17 + 2 + 4 unequal charges on the sphere S² with the long-range repulsion −r

23 classical particles lie on the unit sphere in ℝ³: 17 of kind A with charge q = 1, 2 of kind B with charge q = 2 and 4 of kind C with charge q = 4. A pair at chord distance r has the energy qq′ times −r. Enclose the lowest total energy E₀.

Bounds are rounded outwards (lower ones down, upper ones up). Unless stated otherwise, gaps come from the printed bounds, and shares of the gap are rounded so that they add up.

With t = x·y = 1 − r²/2, two unit charges have f(t) = −(2 − 2t)^(1/2). The zonal polynomials of S² are P₁ = t, P₂ = (3t² − 1)/2, P₃ = (5t³ − 3t)/2, P₄ = (35t⁴ − 30t² + 3)/8, … By the addition theorem, Σ_ij z_i z_j P_k(t_ij) ≥ 0 for any weights z.

First take z = q. Then any h = Σ c_k P_k ≤ f with c₁, c₂, … ≥ 0 gives E₀ ≥ [1369c₀ − 89h(1)]/2, as Σq = 37 and Σq² = 89. That is the Delsarte–Yudin problem for M = 1369/89 ≈ 15.382 equal particles. If their low multipoles vanished, a particle's partners would have Σ t^j = M⟨t^j⟩ − 1, with the uniform average ⟨t^j⟩, that is −1, 4.1273, −1, 2.0764, −1, 1.1974, … The best h of degree m touches f at the nodes t of their Gauss or Radau rule, with weights w, and proves 44.5 Σ w f. The table uses the unrounded t and w.
m | t (w) | f(t) | lower bound
1 | −0.070 (14.38) | −1.463 | −936.1
2 | −1 (3.53), 0.234 (10.85) | −2.000, −1.238 | −912.2
3 | −0.619 (6.94), 0.444 (7.44) | −1.800, −1.055 | −905.23
4 | −1 (1.48), −0.381 (6.95), 0.525 (5.95) | −2.000, −1.662, −0.9746 | −903.78
5 | −0.830 (3.27), −0.202 (5.93), 0.562 (5.18) | −1.913, −1.550, −0.9364 | −903.43

A single h touches f at the same t for all pairs, whatever their charges. Instead give pairs of the kinds a and b their own h_ab = c_ab + Σ G_k[a, b] P_k ≤ f. If the matrices G_k are positive semidefinite, each multipole term T_k = ½ Σ_ij q_i q_j G_k[a_i, a_j] P_k(t_ij) is nonnegative, and E is a constant plus Σ_pairs qq′(f − h_ab) + Σ T_k. A certificate of degree 3, checked in interval arithmetic, is
h_AA = −1.34782 + 0.7769 P₁ + 0.1522 P₂ + 0.0524 P₃
h_AB = −1.34794 + 0.7721 P₁ + 0.1478 P₂ + 0.0456 P₃
h_AC = −1.3499 + 0.7608 P₁ + 0.1353 P₂ + 0.0334 P₃
h_BB = −1.34843 + 0.7675 P₁ + 0.1437 P₂ + 0.0397 P₃
h_BC = −1.35111 + 0.7562 P₁ + 0.1315 P₂ + 0.0291 P₃
h_CC = −1.35498 + 0.7451 P₁ + 0.1204 P₂ + 0.0214 P₃
The G_k pass an exact positivity test, with determinants 9.3×10⁻¹⁰, 1.4×10⁻⁹, 4.0×10⁻¹¹. The constant is qq′c_ab for each pair, less ½q² Σ_k G_k[a, a] for each particle:
E₀ ≥ 136 × (−1.34782) + 68 × (−1.34794) + 272 × (−1.3499) + 4 × (−1.34843) + 64 × (−1.35111) + 96 × (−1.35498) − 8.5 × 0.9815 − 4 × 0.9509 − 32 × 0.8869 = −904.60623.

Semidefinite programs give the best certificates. The middle columns are the dual optimum's nearest shell with at least 0.05 partners, as t (partners), and are uncertified.
degree | A around A | A around B | A around C | B around B | B around C | C around C | lower bound | seconds
1 | 0.015 (16) | −0.013 (17) | −0.078 (17) | −0.042 (1) | −0.109 (2) | −0.18 (3) | −935.7 | 0.1
2 | 0.351 (12.84) | 0.311 (13.12) | 0.216 (11.84) | 0.269 (1) | 0.171 (1.41) | 0.065 (2.67) | −911.71 | 0.2
3 | 0.59 (9.56) | 0.541 (7.62) | 0.402 (7.48) | 0.491 (0.84) | 0.352 (1.17) | 0.214 (2.2) | −904.59 | 0.2
5 | 0.763 (5.76) | 0.686 (5.1) | 0.466 (5.86) | 0.611 (1) | 0.408 (0.76) | 0.235 (2.41) | −902.424 | 0.4
8 | 0.818 (4.4) | 0.711 (4.65) | 0.529 (2.62) | 0.615 (0.05) | 0.445 (0.89) | 0.289 (2.78) | −902.0368 | 0.7
13 | 0.819 (4.54) | 0.731 (2.69) | 0.528 (2.44) | 0.64 (0.9) | 0.455 (0.97) | 0.291 (2.76) | −902.0253 | 1.1
22 | 0.82 (4.47) | 0.731 (2.77) | 0.528 (2.47) | 0.639 (0.89) | 0.455 (0.94) | 0.291 (2.77) | −902.0245 | 2.1

The best of 800 numerical descents (point group C1) has its nearest pairs in these ranges (up to four in a row).
pairs | t (partners) | energy of all such pairs
A around A | 0.86 to 0.73 (4.35), 0.63 to −0.48 (10.47), −0.55 to −0.63 (0.59), −0.71 to −0.77 (0.35) | −154.89954
A around B | 0.77 to 0.69 (2.5), 0.48 (0.5), 0.35 to 0.3 (1.5), 0.2 to 0.13 (1.5) | −100.11990
A around C | 0.59 to 0.53 (2.5), 0.42 (0.25), 0.21 to 0.17 (0.5), 0.08 to −0.18 (3.75) | −428.50754
B around B | 0.6 (1) | −3.56871
B around C | 0.49 to 0.41 (1), −0.42 (0.5), −0.56 to −0.59 (0.5) | −88.83184
C around C | 0.3 to 0.26 (2.5), −0.77 (0.5) | −126.05811
So −902.0245 ≤ E₀ ≤ −901.9856. Relative to the correlation energy (the 48.65 saved over random positions), the gap is 3.0% with a single h of degree 5, and with matrices 69% at degree 1, 20% at 2, 5.4% at 3, 0.90% at 5, 0.11% at 8, 0.082% at 13 and 0.080% at 22.

From unrounded values, the last gap comes from T₂ (15%), f − h on AC pairs (12%), f − h on AA pairs (11%), T₃ (11%) and other terms, each no larger (51% in all). In the degree-22 certificate, the top eigenvectors of G₁, G₂, …, times the charges, weight a C 3.9, 3.41, 2.5, 1.28, 0.06 times as much as an A, against the charge ratio 4.